Raising a lower bound with T1 and T2 operators, a few at a time: one C–H σ bond and one C–N σ bond of diaziridine with its C–H5 bond stretched to 2.40 Å

Diaziridine (CH₄N₂, SMILES C1NN1, with its heavy atoms numbered from the left), with its C–H5 bond stretched from 1.09 to 2.40 Å. Bond lengths in Å: C–N3 1.43. We keep 4 electrons in 4 atom-centred combinations of RHF/def2-SVP orbitals, and freeze the other 20. They are 1 = sp(C→N3), 2 = sp(N3→C), 3 = sp(C→H5), 4 = s(H5).

Let a_p and b_p remove an up and a down electron from orbital p, and E_pq = a_p†a_q + b_p†b_q. Then H = Σ h_pq E_pq + ½ Σ (pq|rs) (E_pq E_rs − δ_qr E_ps) is defined by these rounded integrals, with h_pq = h_qp and (pq|rs) = (qp|rs) = (rs|pq). Any others are set to zero. That can drop small repulsion integrals. With that and the rounding, this H is only a model of the active space. Energies are in millihartree.
h11 = −1664, h22 = −1677, h33 = −1546, h44 = −1125, h12 = −462, h13 = −87, h14 = 1, h23 = 13, h24 = −7, h34 = −44
(11|11) = 777, (11|22) = 506, (11|33) = 566, (11|44) = 223, (22|22) = 906, (22|33) = 359, (22|44) = 184, (33|33) = 611, (33|44) = 268, (44|44) = 583
(12|12) = 16, (13|13) = 49, (23|23) = 3, (34|34) = 7
(11|12) = 23, (11|13) = 19, (11|24) = −2, (11|34) = −26, (22|12) = 10, (22|13) = 9, (22|14) = 5, (22|23) = −24, (22|24) = −4, (22|34) = −19, (33|12) = −3, (33|13) = 23, (33|14) = −2, (33|23) = 7, (33|34) = −15, (44|13) = 9, (44|14) = −4, (44|23) = 3, (44|24) = 3, (44|34) = −7
(12|13) = 4, (13|14) = −4, (13|23) = −3, (13|24) = 2

E₀ is the lowest energy of this finite-basis H for N↑ = 2 up and N↓ = 2 down electrons. Write u_p = a_p†a_p and d_p = b_p†b_p for the occupations. ⟨H⟩ is linear in the moments, the expectation values of normal-ordered products, which make up the reduced density matrices (RDMs). As H is real, we can take the state to be real, so that a product and its adjoint have the same moment. We also average every state over exchanging up and down, so that ⟨d1⟩ = ⟨u1⟩ and so on. Minimizing ⟨H⟩ over all values of the moments that meet a chosen set of necessary conditions is a semidefinite program, and gives a lower bound (the variational 2-RDM method, or bootstrap).

The N-representability conditions that we impose are:
- Sum rules: ⟨(N↑ − 2)X⟩ = ⟨(N↓ − 2)X⟩ = 0, where X is 1, a_p†a_q or b_p†b_q.
- The square O†O has ⟨O†O⟩ ≥ 0 for every real combination O of the operators in a chosen basis, so that their moment matrix ⟨A†B⟩ is positive semidefinite. It has a block for each way of changing N↑ and N↓, up to exchanging them: a†a (with b†b and 1), a†b, aa, ba, a†a†, a†b†, a and a†. Complete blocks give the P (pair), Q (hole pair) and G (particle–hole) conditions.

For a cubic operator O, the three-body terms cancel in the anticommutator {O†, O} = O†O + OO†, which we take as its square. So ⟨{O†, O}⟩ ≥ 0 is one more condition on the same moments (Erdahl). Cubic operators in the basis get blocks of their own, with entries ⟨{A†, B}⟩. The blocks are a†aa (with b†ba) and b†aa, which if complete give the T2 condition, and aaa and baa, which give T1. As in the T2′ condition, block a†aa can also take linear operators L′ and L″, through ⟨(O + L′)†(O + L′) + (O + L″)(O + L″)†⟩ ≥ 0.

This H is small enough to diagonalize, so we do that first. To make a trial state, we take the main kets of the exact lowest state, and optimize and round their amplitudes. This trial state, which we don't normalize, gives an upper bound. In its kets, pq creates the singlet pair a_p†b_q† + a_q†b_p†, and pp creates a_p†b_p†.
ψ = 200|12 34⟩ + 193|22 34⟩ + 137|11 34⟩ + 105|12 44⟩ + 92|22 44⟩ + 88|22 33⟩ + 83|11 44⟩ + 82|12 33⟩ + 53|11 33⟩ − 13|11 24⟩ + 11|14 22⟩ − 9|24 33⟩ + 8|13 24⟩ + 6|23 44⟩ − 3|33 44⟩ − 2|11 22⟩ − 2|11 23⟩ + 2|13 44⟩ − 2|14 33⟩
Its energy is U ≈ −4760.891, and its correlation energy, counted from the determinant of its most occupied natural orbitals, is 76. The orbitals hold 0.87, 1.13, 0.96 and 1.04 electrons. By the gap we mean U minus the lower bound, and by a gain or loss a rise or fall of the lower bound. We also use E₀ to judge our progress and decide when to stop.

We start with every linear and quadratic operator in the basis. The bound is then −4762.091.

At each step we look for single operators or small groups that would rule out the current minimizer, and shortlist them, mainly by cheap estimates that use ψ. We try each candidate by solving again, and keep the one that raises the bound most per operator. Those that we show or work through are picked afterwards: the winner, and a sample that favours large gains and violations. Choices are made before rounding, and ties or very near ties are broken arbitrarily. Gains, losses and computed bounds follow from the rounded gaps, so a very small gain or loss shows as zero. Moments, matrix entries, weights and other diagnostics are each rounded from unrounded values, so they can disagree in the last digits, or show as zero when small. Numbers are computed in floating point unless they are called proved. Proved bounds are rounded outwards, and the windows between them come from the printed numbers, as do percentages. By the minimizer we mean the optimal moments, taken near their analytic centre if they aren't unique.

The dual solution is a certificate: it writes ⟨H⟩ as the bound plus nonnegative terms, such as weighted squares. A term's slack is its value in ψ, so the slacks add up to the gap and show where the bound, or ψ, falls short. In a tight certificate, an operator's square can therefore have a large weight only if the operator nearly annihilates ψ. A certificate's split into squares isn't unique, so squares that we quote in different places can come from different splits. If a square averages to −v at the minimizer, forcing it up to zero should raise the bound by about kv²/2, where k is its stiffness. A new operator often gains more than that, since it allows other squares too. One extra solve gives the stiffness of every square: 1/k = gᵀ(∇²Φ)⁻¹g, where g is the gradient of that average with respect to the independent moments, and Φ = −μ Σ log det is the interior-point solver's barrier, summed over the blocks and scalar inequalities, at the central path's point with μ = gap/200.

Step 1. The gap is 1.200. We try 22 candidates, and show 8.
Terms with most slack, taking at most one from each block: the square of u3 + d3 − 0.31 u1 − 0.92 + … with weight 90 has 0.29; the square of a1†b1 − 0.45 a1†b2 + 0.37 a2†b1 + 0.3 a2†b2 + … with weight 401 has 0.22.
(a) The minimizer has ⟨u1d4⟩ = 0.240 (0.235 in ψ) and ⟨a1†b2†b1a2⟩ = 0.2900 (0.2881 in ψ; coefficient 32 in ⟨H⟩, counting every term with this moment). For A = b1†a4a1 and B = b2†a4a2,
⟨{A†, A}⟩ = ⟨u1⟩ + ⟨u1u4⟩ − ⟨u1d1⟩ − ⟨u1d4⟩ = 0.2719
⟨{A†, B}⟩ = −⟨a1†b2†b1a2⟩ = −0.28996, ⟨{B†, B}⟩ = ⟨u2⟩ + ⟨u2u4⟩ − ⟨u2d2⟩ − ⟨u2d4⟩ = 0.3082
So O = A + 0.94B has ⟨{O†, O}⟩ = −0.00090, against 0.00041 in ψ.
Adding b1†a4a1 and b2†a4a2 would give the enlarged matrix the lowest eigenvalue −0.00051, whose eigenvector's square has stiffness 1800000, which suggests a gain of 0.23. They gain 0.163, though neither helps alone.
(b) The minimizer has ⟨a1†b3†b1a3⟩ = −0.018 (−0.009 in ψ; coefficient 98 in ⟨H⟩). For A = b3†a4a3 and B = b1†a4a1,
⟨{A†, A}⟩ = ⟨u3⟩ + ⟨u3u4⟩ − ⟨u3d3⟩ − ⟨u3d4⟩ = 0.0001
⟨{A†, B}⟩ = −⟨a1†b3†b1a3⟩ = 0.018, ⟨{B†, B}⟩ = ⟨u1⟩ + ⟨u1u4⟩ − ⟨u1d1⟩ − ⟨u1d4⟩ = 0.27
So O = A − 0.07B has ⟨{O†, O}⟩ = −0.0011, against 0.00058 in ψ.
Adding b1†a4a1 and b3†a4a3 would give eigenvalue −0.0011 and stiffness 520000, so we expect 0.31. They gain 0.346, though neither helps alone.
(c) The minimizer has ⟨u1d3⟩ = 0.194 (0.199 in ψ). For A = b3a2a1 and B = b1a3a2,
⟨{A†, A}⟩ = 1 − ⟨u1⟩ − ⟨u2⟩ − ⟨u3⟩ + ⟨u1u2⟩ + ⟨u1d3⟩ + ⟨u2d3⟩ = 0.0001
⟨{A†, B}⟩ = −⟨a1†b3†b1a3⟩ = 0.018, ⟨{B†, B}⟩ = 1 − ⟨u1⟩ − ⟨u2⟩ − ⟨u3⟩ + ⟨u1d2⟩ + ⟨u1d3⟩ + ⟨u2u3⟩ = 0.27
So O = A − 0.07B has ⟨{O†, O}⟩ = −0.0011, against 0.00058 in ψ.
Adding b3a2a1 and b1a3a2 would give eigenvalue −0.0011 and stiffness 520000, so we expect 0.31. They gain 0.346, though neither helps alone.
Gains from other candidates: b1†a4a1, b1†a3a2 and b3†a4a3 → 0.459; b3a2a1, b2a3a1 and b1a3a2 → 0.397; b3a2a1, b1a4a1 and b1a3a2 → 0.459; b2a3a1 and b1a3a2 → 0.163; b3a4a1 and b1a4a3 → 0.075.
We keep b1†a4a1 and b3†a4a3. To see why b3†a4a3 and b1†a4a1 go together, note that (b3†a4a3)†|13 24⟩ = (b1†a4a1)†|12 34⟩. These kets have amplitudes 8 and 200 in ψ, so they cancel in the adjoint of b3†a4a3 − 0.04 b1†a4a1. Its square averages to 0.00022 in ψ, against 0.00052 for b3†a4a3 alone. The new certificate has b1†a4a1 in the square of b3†a4a3 − 0.05 b1†a4a1, with weight 590, and its cross terms with b1†a4a1 supply 54 of the coefficient 98 of ⟨a1†b3†b1a3⟩ in ⟨H⟩.

Step 2. The gap is 0.854. We try 24 candidates, and show 8.
Slack in each block or other part of the certificate, leaving out any that rounds to zero: a†a 0.42, a†b 0.07, ba 0.12, a†b† 0.09, b†aa 0.15.
The off-diagonal moments that lower the minimizer's energy most, relative to ψ, are ⟨a1†a3⟩ = 0.0249 (0.0225 in ψ; coefficient −348 in ⟨H⟩), ⟨a1†b1†b3a3⟩ = −0.004 (−0.001 in ψ; coefficient 98 in ⟨H⟩), ⟨a1†b3†b1a3⟩ = −0.0126 (−0.0093 in ψ; coefficient 98 in ⟨H⟩) and ⟨a3†a4⟩ = 0.3872 (0.3863 in ψ; coefficient −176 in ⟨H⟩).
The minimizer has ⟨a1†b3†b1a3⟩ = −0.0126 (−0.0093 in ψ; coefficient 98 in ⟨H⟩). For A = b3†a4a3, B = b1†a4a1 and C = b2†a3a1,
⟨{A†, A}⟩ = ⟨u3⟩ + ⟨u3u4⟩ − ⟨u3d3⟩ − ⟨u3d4⟩ = 0.00058
⟨{A†, B}⟩ = −⟨a1†b3†b1a3⟩ = 0.01261, ⟨{B†, B}⟩ = ⟨u1⟩ + ⟨u1u4⟩ − ⟨u1d1⟩ − ⟨u1d4⟩ = 0.274
⟨{A†, C}⟩ = ⟨a1†b3†b2a4⟩ = −0.0051, ⟨{B†, C}⟩ = −⟨a1†b3†b4a2⟩ = −0.176, ⟨{C†, C}⟩ = ⟨u2⟩ + ⟨u1u3⟩ − ⟨u1d2⟩ − ⟨u2d3⟩ = 0.20
So O = A − 0.07B − 0.03C has ⟨{O†, O}⟩ = −0.00010, against 0.00024 in ψ.
Adding b2†a3a1 would give eigenvalue −0.00010 and stiffness 21000000, so we expect 0.11. It gains 0.054.
Other candidates:
add | lowest eigenvector of the enlarged matrix | eigenvalue −v | eigenvector's square in ψ | k | kv²/2 | gain
a1†a4a3, b1†b3a4, b2†b4a4 | 0.8 b2†b4a4 − 0.5 a1†a4a3 + 0.4 b1†b3a4 | −0.0010 | 0.0011 | 72000 | 0.036 | 0.029
b1†a3a2 | b3†a4a3 − 0.09 b1†a4a1 + 0.06 b1†a3a2 | −0.00024 | 0.00024 | 5700000 | 0.16 | 0.113
b2†a2a1 | 0.8 b3†a4a3 + 0.6 b2†a2a1 − 0.07 b1†a4a1 | −0.00042 | 0.00013 | 2100000 | 0.19 | 0.209
b2†a4a2 | 0.6 b1†a4a1 − 0.6 b3†a4a3 + 0.6 b2†a4a2 | −0.00044 | 0.00035 | 110000 | 0.011 | 0.051
b3†a3a1 | b3†a4a3 − 0.05 b1†a4a1 − 0.03 b3†a3a1 | −0.00038 | 0.00029 | 2000000 | 0.14 | 0.184
b3†a4a1 | b3†a4a3 − 0.05 b1†a4a1 − 0.03 b3†a4a1 | −0.000088 | 0.00023 | 5200000 | 0.020 | 0.033
b3†a3a2 | b3†a4a3 − 0.05 b1†a4a1 − 0.014 b3†a3a2 | −0.000080 | 0.00022 | 6400000 | 0.020 | 0.031
We keep b2†a2a1, which takes two electrons from sp(C→N3) and sp(N3→C) and puts one into sp(N3→C).

Step 3. The gap is 0.645. We try 23 candidates, and show 7.
The minimizer has ⟨a1†b2†b4a3⟩ = 0.013 (0.003 in ψ; coefficient 8 in ⟨H⟩) and ⟨u2d3⟩ = 0.2834 (0.2801 in ψ). For A = b2†a4a3, B = b4†a3a2 and C = b4†a4a1,
⟨{A†, A}⟩ = ⟨u2⟩ − ⟨u2d3⟩ − ⟨u2d4⟩ + ⟨u3u4⟩ = 0.0004
⟨{A†, B}⟩ = ⟨a2†b2†b4a4⟩ = −0.0052, ⟨{B†, B}⟩ = ⟨u4⟩ + ⟨u2u3⟩ − ⟨u2d4⟩ − ⟨u3d4⟩ = 0.1003
⟨{A†, C}⟩ = −⟨a1†b2†b4a3⟩ = −0.0130, ⟨{B†, C}⟩ = ⟨a1†a4†a3a2⟩ = 0.1982, ⟨{C†, C}⟩ = ⟨u4⟩ + ⟨u1u4⟩ − ⟨u1d4⟩ − ⟨u4d4⟩ = 0.390
So O = A − B + 0.5C has ⟨{O†, O}⟩ = −0.0026, against 0.0018 in ψ.
Adding b2†a4a3, b4†a4a1 and b4†a3a2 would give eigenvalue −0.0018 and stiffness 63000, so we expect 0.10. They gain 0.121, and separately they gain 0.009, 0.029 and 0.037.
Other candidates:
add | eigenvector | −v | in ψ | k | kv²/2 | gain
b1†a2a1, b3†a3a2, b4†a2a1 | 0.7 b4†a2a1 − 0.7 b1†a2a1 + 0.1 b3†a4a3 − 0.04 b3†a3a2 + … | −0.0013 | 0.00026 | 180000 | 0.15 | 0.175
b2†a4a2 | 0.6 b1†a4a1 + 0.6 b2†a4a2 − 0.4 b3†a4a3 + 0.2 b2†a2a1 | −0.00055 | 0.00041 | 83000 | 0.013 | 0.053
b3†a3a1 | b3†a4a3 + 0.3 b2†a2a1 − 0.05 b1†a4a1 − 0.018 b3†a3a1 | −0.000090 | 0.000093 | 6300000 | 0.026 | 0.041
b3†a4a1 | 0.9 b3†a4a3 + 0.4 b2†a2a1 − 0.05 b1†a4a1 − 0.023 b3†a4a1 | −0.000051 | 0.000018 | 8900000 | 0.012 | 0.021
b3†a4a2 | 0.9 b3†a4a3 + 0.3 b2†a2a1 − 0.05 b1†a4a1 − 0.03 b3†a4a2 | −0.000076 | 0.000056 | 7000000 | 0.020 | 0.035
b3a4a1, b1a4a3, b4a4a3 | 0.8 b4a4a3 − 0.7 b1a4a3 − 0.03 b3a4a1 | −0.0013 | 0.00030 | 170000 | 0.14 | 0.100
We keep b1†a2a1, b3†a3a2 and b4†a2a1.

Step 4. The gap is 0.470. We try 25 candidates.
Slack by part: a†a 0.302, a†b 0.040, aa 0.003, ba 0.033, a†a† 0.003, a†b† 0.063, b†aa 0.026.
Terms with most slack: the square of u3 + d3 − 0.37 u4 − 0.85 + … with weight 145 has 0.14; the square of a3†b3† + 0.96 a1†b1† − 0.56 a4†b4† + 0.44 a1†b2† + … with weight 26 has 0.034.
As a check, we then solve for each operator not yet in block b†aa, with these gains: b1†a3a1 → 0.042; b1†a3a2 → 0.000; b1†a4a2 → 0.002; b1†a4a3 → 0.003; b2†a3a1 → 0.005; b2†a4a1 → 0.001; b2†a3a2 → 0.046; b2†a4a2 → 0.027; b2†a4a3 → 0.002; b3†a2a1 → 0.001; b3†a3a1 → 0.013; b3†a4a1 → 0.017; b3†a4a2 → 0.006; b4†a3a1 → 0.020; b4†a4a1 → 0.015; b4†a3a2 → 0.011; b4†a4a2 → 0.008; b4†a4a3 → 0.003.
The best of these is also the best of our candidates. We keep b2†a3a2, which takes two electrons from sp(N3→C) and sp(C→H5) and puts one into sp(N3→C).

Step 5. The gap is 0.424. We try 22 candidates, and show 10.
The minimizer has ⟨u1d4⟩ = 0.2362 (0.2348 in ψ). For A = b4†a2a1, B = b3†a2a1, C = b2†a3a2 and D = b3†a3a2,
⟨{A†, A}⟩ = ⟨u4⟩ + ⟨u1u2⟩ − ⟨u1d4⟩ − ⟨u2d4⟩ = 0.000293
⟨{A†, B}⟩ = ⟨a3†a4⟩ − ⟨d1a3†a4⟩ − ⟨d2a3†a4⟩ = 0.000086, ⟨{B†, B}⟩ = ⟨u3⟩ + ⟨u1u2⟩ − ⟨u1d3⟩ − ⟨u2d3⟩ = 0.00118
⟨{A†, C}⟩ = ⟨a1†b2†b4a3⟩ = 0.00598, ⟨{B†, C}⟩ = ⟨a1†b2†b3a3⟩ = −0.0006, ⟨{C†, C}⟩ = ⟨u2⟩ + ⟨u2u3⟩ − ⟨u2d2⟩ − ⟨u2d3⟩ = 0.278
⟨{A†, D}⟩ = ⟨a1†b3†b4a3⟩ = 0.00700, ⟨{B†, D}⟩ = −⟨u2a1†a3⟩ + ⟨d3a1†a3⟩ = −0.0085, ⟨{C†, D}⟩ = ⟨a2†a3⟩ − ⟨d2a2†a3⟩ − ⟨d3a2†a3⟩ = −0.011, ⟨{D†, D}⟩ = ⟨u3⟩ + ⟨u2u3⟩ − ⟨u2d3⟩ − ⟨u3d3⟩ = 0.394
So O = A − 0.25B − 0.023C − 0.02D has ⟨{O†, O}⟩ = −0.000029, against 0.000061 in ψ.
Adding b3†a2a1 would give eigenvalue −0.000049 and stiffness 930000, so we expect 0.001. It gains 0.004.
Other candidates:
add | eigenvector | −v | in ψ | k | kv²/2 | gain
b1†a3a1 | 0.5 b2†a3a2 − 0.5 b3†a4a3 + 0.5 b1†a3a1 + 0.4 b1†a2a1 + … | −0.00037 | 0.000051 | 190000 | 0.013 | 0.012
b1†a3a2, b2†a4a2, b3†a4a2, b4†a4a1 | 0.7 b3†a4a3 − 0.5 b1†a4a1 − 0.4 b2†a4a2 − 0.2 b2†a2a1 + … | −0.0010 | 0.00003 | 73000 | 0.037 | 0.082
b1†a4a2 | 0.9 b4†a2a1 − 0.3 b2†a2a1 − 0.2 b3†a4a3 − 0.025 b1†a4a2 + … | −0.000050 | 0.000091 | 12000000 | 0.015 | 0.014
b2†a4a1 | b4†a2a1 − 0.2 b2†a2a1 + 0.1 b1†a2a1 + 0.03 b2†a4a1 + … | −0.000048 | 0.00010 | 11000000 | 0.013 | 0.013
b2†a4a2 | 0.7 b3†a4a3 − 0.5 b1†a4a1 − 0.5 b2†a4a2 + 0.2 b2†a2a1 + … | −0.00062 | 0.000064 | 77000 | 0.015 | 0.014
b3†a4a2 | 0.8 b4†a2a1 − 0.4 b3†a4a3 − 0.2 b2†a2a1 + 0.021 b3†a4a2 + … | −0.000029 | 0.000057 | 13000000 | 0.005 | 0.007
b4†a4a1 | 0.8 b3†a4a3 − 0.5 b4†a2a1 − 0.3 b1†a2a1 + 0.011 b4†a4a1 + … | −0.000035 | 0.000032 | 13000000 | 0.008 | 0.011
b4†a4a2 | 0.6 b4†a2a1 − 0.5 b3†a3a2 − 0.5 b4†a4a2 + 0.4 b3†a4a3 + … | −0.00041 | 0.00013 | 63000 | 0.005 | 0.005
b3a2a1, b2a3a1, b1a3a2, b4a3a2 | 0.7 b3a2a1 − 0.5 b1a3a2 + 0.5 b2a3a1 + 0.019 b4a3a2 | −0.00062 | 0.00020 | 70000 | 0.013 | 0.009
We keep b1†a3a2, b2†a4a2, b3†a4a2 and b4†a4a1. The new certificate has b4†a4a1 in the square of b3†a4a3 − 0.59 b1†a4a1 − 0.5 b2†a2a1 + 0.11 b4†a4a1 + …, with weight 194.

Step 6. The gap is 0.342. We try 17 candidates, and show 8.
(a) The minimizer has ⟨a1†a4†a3a2⟩ = 0.1975 (0.1961 in ψ; coefficient −8 in ⟨H⟩) and ⟨a1†b3†b4a2⟩ = 0.1750 (0.1769 in ψ; coefficient 0 in ⟨H⟩). For A = b4†a3a2, B = b3†a4a2, C = b4†a4a1 and D = b3†a3a2,
⟨{A†, A}⟩ = ⟨u4⟩ + ⟨u2u3⟩ − ⟨u2d4⟩ − ⟨u3d4⟩ = 0.10005
⟨{A†, B}⟩ = −⟨a3†b3†b4a4⟩ = −0.09067, ⟨{B†, B}⟩ = ⟨u3⟩ + ⟨u2u4⟩ − ⟨u2d3⟩ − ⟨u3d4⟩ = 0.08762
⟨{A†, C}⟩ = ⟨a1†a4†a3a2⟩ = 0.19751, ⟨{B†, C}⟩ = −⟨a1†b3†b4a2⟩ = −0.17502, ⟨{C†, C}⟩ = ⟨u4⟩ + ⟨u1u4⟩ − ⟨u1d4⟩ − ⟨u4d4⟩ = 0.3955
⟨{A†, D}⟩ = ⟨a3†a4⟩ − ⟨d2a3†a4⟩ − ⟨d3a3†a4⟩ = −0.0031, ⟨{B†, D}⟩ = ⟨u2a3†a4⟩ − ⟨d3a3†a4⟩ = 0.0461, ⟨{C†, D}⟩ = 0, ⟨{D†, D}⟩ = ⟨u3⟩ + ⟨u2u3⟩ − ⟨u2d3⟩ − ⟨u3d3⟩ = 0.395
So O = A + 0.6B − 0.24C − 0.06D has ⟨{O†, O}⟩ = −0.00035, against 0.00024 in ψ.
Adding b4†a3a2 would give eigenvalue −0.00061 and stiffness 130000, so we expect 0.024. It gains 0.048.
(b) For A = b3†a2a1, B = b3†a4a2 and C = b1†a4a1,
⟨{A†, A}⟩ = ⟨u3⟩ + ⟨u1u2⟩ − ⟨u1d3⟩ − ⟨u2d3⟩ = 0.001188
⟨{A†, B}⟩ = −⟨u2a1†a4⟩ + ⟨d3a1†a4⟩ = −0.00988, ⟨{B†, B}⟩ = ⟨u3⟩ + ⟨u2u4⟩ − ⟨u2d3⟩ − ⟨u3d4⟩ = 0.0876
⟨{A†, C}⟩ = −⟨a1†b2†b4a3⟩ = −0.0047, ⟨{B†, C}⟩ = −⟨a1†b2†b1a3⟩ = −0.009, ⟨{C†, C}⟩ = ⟨u1⟩ + ⟨u1u4⟩ − ⟨u1d1⟩ − ⟨u1d4⟩ = 0.28
So O = A + 0.11B + 0.02C has ⟨{O†, O}⟩ = −0.000041, against 0.000078 in ψ.
Adding b3†a2a1 would give eigenvalue −0.00023 and stiffness 370000, so we expect 0.010. It gains 0.020.
Gains from other candidates: b1†a3a1 → 0.005; b1†a4a3 → 0.007; b2†a3a1 → 0.024; b3†a3a1 → 0.006; b4†a4a2 → 0.004; b4†a4a3 → 0.030.
We keep b4†a3a2, which takes two electrons from sp(N3→C) and sp(C→H5) and puts one into s(H5). Note that b3†a4a2|12 44⟩ = −b4†a3a2|12 33⟩. These kets have amplitudes 105 and 82 in ψ, so they cancel in b3†a4a2 + 1.3 b4†a3a2. Its square averages to 0.020 in ψ, against 0.089 for b3†a4a2 alone. The new certificate has b4†a3a2 in the square of b4†a3a2 + 0.57 b3†a4a2 + 0.31 b2†a2a1 − 0.05 b1†a3a2 + …, with weight 115, and its cross terms with b4†a3a2 supply 13 of the coefficient 20 of ⟨d2a1†a4⟩ in ⟨H⟩.

Step 7. The gap is 0.294. We try 21 candidates, and show 10.
Terms with most slack: the square of u3 + d3 + 0.46 u4 − 1.85 + … with weight 582 has 0.11; the square of a3†b3† + 0.88 a1†b1† + 0.53 a1†b2† + 0.53 a2†b1† + … with weight 31 has 0.023.
add | eigenvector | −v | in ψ | k | kv²/2 | gain
b1†a4a2 | 0.6 b4†a3a2 − 0.5 b4†a2a1 + 0.4 b2†a2a1 + 0.03 b1†a4a2 + … | −0.00010 | 0.000026 | 8100000 | 0.041 | 0.023
b1†a4a2, b2†a3a1, b3†a4a1 | 0.5 b4†a3a2 + 0.5 b3†a4a2 + 0.4 b3†a4a1 − 0.3 b1†a2a1 + … | −0.00048 | 0.00012 | 460000 | 0.053 | 0.122
b1†a4a2, b3†a4a1 | 0.6 b4†a3a2 + 0.5 b3†a4a2 − 0.4 b1†a2a1 + 0.4 b3†a4a1 + … | −0.00043 | 0.00013 | 560000 | 0.052 | 0.079
b1†a4a3 | 0.7 b4†a2a1 − 0.6 b2†a2a1 − 0.3 b1†a4a3 + 0.3 b1†a2a1 + … | −0.000048 | 0.000015 | 5400000 | 0.006 | 0.015
b2†a3a1 | 0.6 b1†a3a2 + 0.5 b2†a3a1 + 0.5 b3†a4a3 − 0.3 b2†a2a1 + … | −0.00018 | 0.000060 | 800000 | 0.013 | 0.024
b2†a4a3 | 0.7 b2†a4a3 + 0.6 b4†a3a2 + 0.4 b3†a4a2 − 0.08 b4†a4a1 + … | −0.00039 | 0.000028 | 420000 | 0.032 | 0.030
b3†a2a1 | 0.8 b3†a2a1 − 0.4 b4†a3a2 − 0.3 b4†a2a1 − 0.2 b3†a4a3 + … | −0.00026 | 0.000020 | 410000 | 0.014 | 0.042
b3†a4a1 | 0.6 b4†a3a2 + 0.5 b3†a4a2 + 0.4 b4†a2a1 + 0.3 b3†a4a1 + … | −0.00022 | 0.00019 | 900000 | 0.022 | 0.028
b4†a3a1 | 0.7 b4†a3a2 − 0.4 b1†a2a1 + 0.4 b3†a4a2 − 0.3 b4†a3a1 + … | −0.00034 | 0.00016 | 570000 | 0.033 | 0.039
b4†a4a3 | 0.6 b4†a4a3 − 0.5 b4†a3a2 + 0.3 b1†a2a1 + 0.3 b3†a4a3 + … | −0.00026 | 0.000022 | 810000 | 0.027 | 0.045
We keep b4†a4a3, which takes two electrons from sp(C→H5) and s(H5) and puts one into s(H5).

Step 8. The gap is 0.249. We try 18 candidates, and show 7.
add | eigenvector | −v | in ψ | k | kv²/2 | gain
b1†a4a2 | 0.6 b4†a3a2 − 0.5 b4†a2a1 + 0.4 b4†a4a3 + 0.03 b1†a4a2 + … | −0.000072 | 0.000012 | 5600000 | 0.015 | 0.017
b1†a4a2, b3†a4a1 | 0.5 b4†a3a2 + 0.4 b3†a4a2 + 0.4 b4†a4a3 + 0.4 b3†a4a1 + … | −0.00043 | 0.000075 | 680000 | 0.063 | 0.094
b2†a4a1 | 0.7 b4†a3a2 + 0.4 b4†a4a3 + 0.4 b3†a4a2 − 0.03 b2†a4a1 + … | −0.000057 | 0.000013 | 4800000 | 0.008 | 0.009
b2†a4a3 | 0.7 b2†a4a3 + 0.6 b4†a3a2 + 0.4 b3†a4a2 − 0.1 b4†a4a1 + … | −0.00044 | 0.000017 | 370000 | 0.036 | 0.035
b3†a4a1 | 0.5 b4†a3a2 + 0.4 b3†a4a2 + 0.4 b4†a2a1 + 0.3 b3†a4a1 + … | −0.00020 | 0.00014 | 1200000 | 0.024 | 0.043
b4†a3a1 | 0.7 b4†a3a2 + 0.4 b3†a4a2 + 0.3 b4†a4a3 − 0.3 b4†a3a1 + … | −0.00034 | 0.00014 | 470000 | 0.027 | 0.038
b4†a4a2 | 0.5 b3†a4a3 − 0.4 b4†a4a2 − 0.4 b4†a3a2 − 0.4 b3†a3a2 + … | −0.00011 | 0.000027 | 220000 | 0.001 | 0.007
We keep b1†a4a2 and b3†a4a1.

Step 9. The gap is 0.155. We try 22 candidates, and show 6.
Slack by part: a†a 0.087, a†b 0.016, ba 0.008, a†b† 0.026, b†aa 0.018.
add | eigenvector | −v | in ψ | k | kv²/2 | gain
b1†a4a3 | 0.8 b1†a4a3 − 0.3 b4†a3a2 + 0.3 b1†a2a1 − 0.3 b3†a4a2 + … | −0.00022 | 0.000035 | 1100000 | 0.027 | 0.038
b2†a3a1, b3†a2a1, b3†a3a1 | 0.6 b3†a2a1 + 0.5 b1†a3a2 + 0.4 b2†a3a1 + 0.3 b4†a4a1 + … | −0.00055 | 0.000005 | 300000 | 0.045 | 0.076
b2†a4a3 | 0.7 b2†a4a3 + 0.5 b4†a3a2 + 0.4 b3†a4a2 − 0.1 b4†a4a1 + … | −0.00036 | 0.000011 | 300000 | 0.019 | 0.032
b3†a2a1 | 0.8 b3†a2a1 + 0.3 b3†a4a2 + 0.3 b1†a2a1 − 0.2 b1†a4a1 + … | −0.00022 | 0.000004 | 560000 | 0.014 | 0.035
b4†a4a2 | 0.7 b4†a4a3 − 0.4 b4†a3a2 − 0.3 b3†a4a2 − 0.3 b4†a4a2 + … | −0.000076 | 0.000031 | 890000 | 0.003 | 0.006
b3a3a1, b1a3a2, b3a4a3 | b3a4a3 − 0.1 b3a3a1 + 0.014 b1a3a2 | −0.000028 | 0.000067 | 2500000 | 0.001 | 0.001
We keep b1†a4a3, which takes two electrons from sp(C→H5) and s(H5) and puts one into sp(C→N3). Note that b1†a4a3|24 33⟩ = −b1†a4a2|22 34⟩. These kets have amplitudes −9 and 193 in ψ, so they cancel in b1†a4a3 − 0.047 b1†a4a2. Its square averages to 0.00019 in ψ, against 0.00092 for b1†a4a3 alone. The new certificate has b1†a4a3 in the square of b1†a4a3 + 0.66 b1†a2a1 − 0.3 b4†a2a1 − 0.09 b1†a4a2 − 0.09 b3†a4a3 + …, with weight 319, and its cross terms with b1†a4a3 supply −55 of the coefficient −348 of ⟨a1†a3⟩ in ⟨H⟩.

Step 10. The gap is 0.117. We try 11 candidates, and show 5.
Terms with most slack: the square of u1 + d1 + 0.77 u3 − 2.34 + … with weight 582 has 0.043; the square of b4†a3a2 + 0.67 b3†a4a2 − 0.2 b4†a4a1 + 0.15 b3†a4a1 + … with weight 233 has 0.012.
add | eigenvector | −v | in ψ | k | kv²/2 | gain
b1†a3a1 | 0.5 b2†a3a2 − 0.5 b4†a2a1 + 0.5 b1†a3a1 + 0.3 b4†a4a3 + … | −0.00010 | 0.000011 | 340000 | 0.002 | 0.005
b2†a3a1 | 0.6 b4†a4a3 − 0.5 b1†a3a2 − 0.5 b2†a3a1 − 0.2 b3†a4a3 + … | −0.00027 | 0.000007 | 140000 | 0.005 | 0.013
b2†a4a1 | 0.5 b3†a4a3 − 0.5 b2†a4a1 − 0.5 b1†a4a2 − 0.3 b1†a4a3 + … | −0.00025 | 0.000005 | 75000 | 0.002 | 0.024
b2†a4a3 | 0.8 b2†a4a3 + 0.4 b1†a4a1 − 0.3 b3†a4a3 + 0.3 b2†a4a2 + … | −0.000073 | 0.0000039 | 620000 | 0.002 | 0.012
b3†a2a1 | 0.8 b3†a2a1 + 0.3 b1†a4a1 + 0.3 b2†a4a2 + 0.3 b1†a2a1 + … | −0.00012 | 0.000008 | 400000 | 0.003 | 0.011
We keep b2†a4a1, which takes two electrons from sp(C→N3) and s(H5) and puts one into sp(N3→C).

Step 11. The gap is 0.093. We try 13 candidates, and show 8.
Slack by part: a†a 0.064, a†b 0.001, ba 0.006, a†b† 0.008, b†aa 0.014.
add | eigenvector | −v | in ψ | k | kv²/2 | gain
b1†a3a1 | 0.5 b2†a3a2 + 0.5 b1†a3a1 + 0.4 b4†a4a3 − 0.4 b1†a4a3 + … | −0.000050 | 0.0000086 | 460000 | 0.001 | 0.005
b2†a3a1 | 0.5 b1†a3a2 + 0.5 b2†a3a1 − 0.4 b4†a3a2 + 0.4 b4†a2a1 + … | −0.00010 | 0.000008 | 490000 | 0.002 | 0.011
b2†a4a3 | 0.8 b2†a4a3 − 0.3 b1†a4a2 − 0.3 b2†a4a1 + 0.2 b1†a4a1 + … | −0.000052 | 0.0000040 | 2900000 | 0.004 | 0.013
b3†a2a1 | 0.8 b3†a2a1 + 0.4 b3†a4a2 + 0.3 b4†a3a2 − 0.2 b2†a2a1 + … | −0.00016 | 0.000008 | 470000 | 0.006 | 0.009
b3†a2a1, b3†a3a1 | 0.6 b3†a2a1 + 0.4 b4†a4a1 + 0.4 b3†a3a1 + 0.4 b3†a4a2 + … | −0.00025 | 0.000003 | 320000 | 0.010 | 0.021
b3†a3a1 | 0.5 b4†a4a1 + 0.5 b3†a3a1 + 0.3 b1†a4a1 + 0.3 b3†a4a3 + … | −0.00014 | 0.000002 | 300000 | 0.003 | 0.006
b4†a3a1 | 0.7 b4†a4a3 − 0.5 b4†a3a1 − 0.4 b3†a4a1 − 0.2 b1†a2a1 + … | −0.00015 | 0.000008 | 440000 | 0.005 | 0.014
b4†a4a2 | 0.6 b3†a3a2 + 0.5 b4†a4a2 − 0.4 b4†a2a1 − 0.3 b4†a4a3 + … | −0.00012 | 0.000020 | 500000 | 0.004 | 0.004
We keep b4†a3a1, which takes two electrons from sp(C→N3) and sp(C→H5) and puts one into s(H5). The new certificate has b4†a3a1 in the square of b1†a2a1 + 0.98 b2†a4a1 + 0.95 b1†a4a2 + 0.71 b4†a3a1 + …, with weight 126.

With 18 operators added, the bound is −4760.970 and the gap is 0.079. We stop here, because little is left to gain in this way.

To judge what completing one block would gain, we can add up kv²/2 over the negative eigenvectors that it would have at the last minimizer:
block | lowest eigenvalue | Σ kv²/2 | gain
a†aa | −0.00056 | 0.16 | 0.067
b†aa | −0.00026 | 0.028 | 0.039
aaa | 0 | 0 | 0.000
baa | −0.00026 | 0.028 | 0.039
Completing every cubic block would leave a gap of 0.011.

To see which of the first 10 choices still matter, we take each out of the final basis in turn:
operators | gain when added | loss if removed now
b1†a4a1, b3†a4a3 | 0.346 | 0.039
b2†a2a1 | 0.209 | 0.008
b1†a2a1, b3†a3a2, b4†a2a1 | 0.175 | 0.078
b2†a3a2 | 0.046 | 0.048
b1†a3a2, b2†a4a2, b3†a4a2, b4†a4a1 | 0.082 | 0.192
b4†a3a2 | 0.048 | 0.008
b4†a4a3 | 0.045 | 0.063
b1†a4a2, b3†a4a1 | 0.094 | 0.070
b1†a4a3 | 0.038 | 0.023
b2†a4a1 | 0.024 | 0.030

The sum-of-squares certificate for the conditions that we chose, rounded to rational numbers and verified in exact arithmetic, proves E₀ ≥ −4760.970. These are some of its main squares:
weight | operator | slack
434 | u1 + 0.87 u3 + 0.67 u4 − 1.85 + … | 0.024
463 | b4†a2a1 − 0.36 b4†a4a3 − 0.31 b2†a4a2 − 0.31 b1†a4a1 + … | 0.001
281 | b2†a4a1 + 0.93 b1†a4a2 − 0.68 b4†a4a3 + 0.31 b4†a3a1 + … | 0.002
180 | b1†a2a1 + 0.49 b4†a4a3 − 0.43 b2†a2a1 + 0.4 b3†a4a1 + … | 0.002
107 | b4†a3a2 + 0.79 b3†a4a2 − 0.77 b2†a2a1 − 0.15 b3†a3a2 + … | 0.004
103 | b1†a4a1 + 0.93 b2†a4a2 + 0.41 b3†a4a1 − 0.29 b3†a4a3 + … | 0.002
Note that b1†a4a1|12 34⟩ = −b2†a4a2|12 34⟩ and b1†a4a1|13 24⟩ = b2†a4a2|12 34⟩. In ψ, |12 34⟩ and |13 24⟩ have amplitudes 200 and 8, so they cancel in b1†a4a1 + 0.96 b2†a4a2. Its square averages to 0.0002 in ψ, against 0.28 for b1†a4a1 alone.

With the trial state, we have proved −4760.970 ≤ E₀ ≤ −4760.890, a window of 0.080, or 0.11% of ψ's correlation energy. Our earlier diagonalization gave E₀ ≈ −4760.902, so the lower bound is off by 0.068 and the upper by 0.012.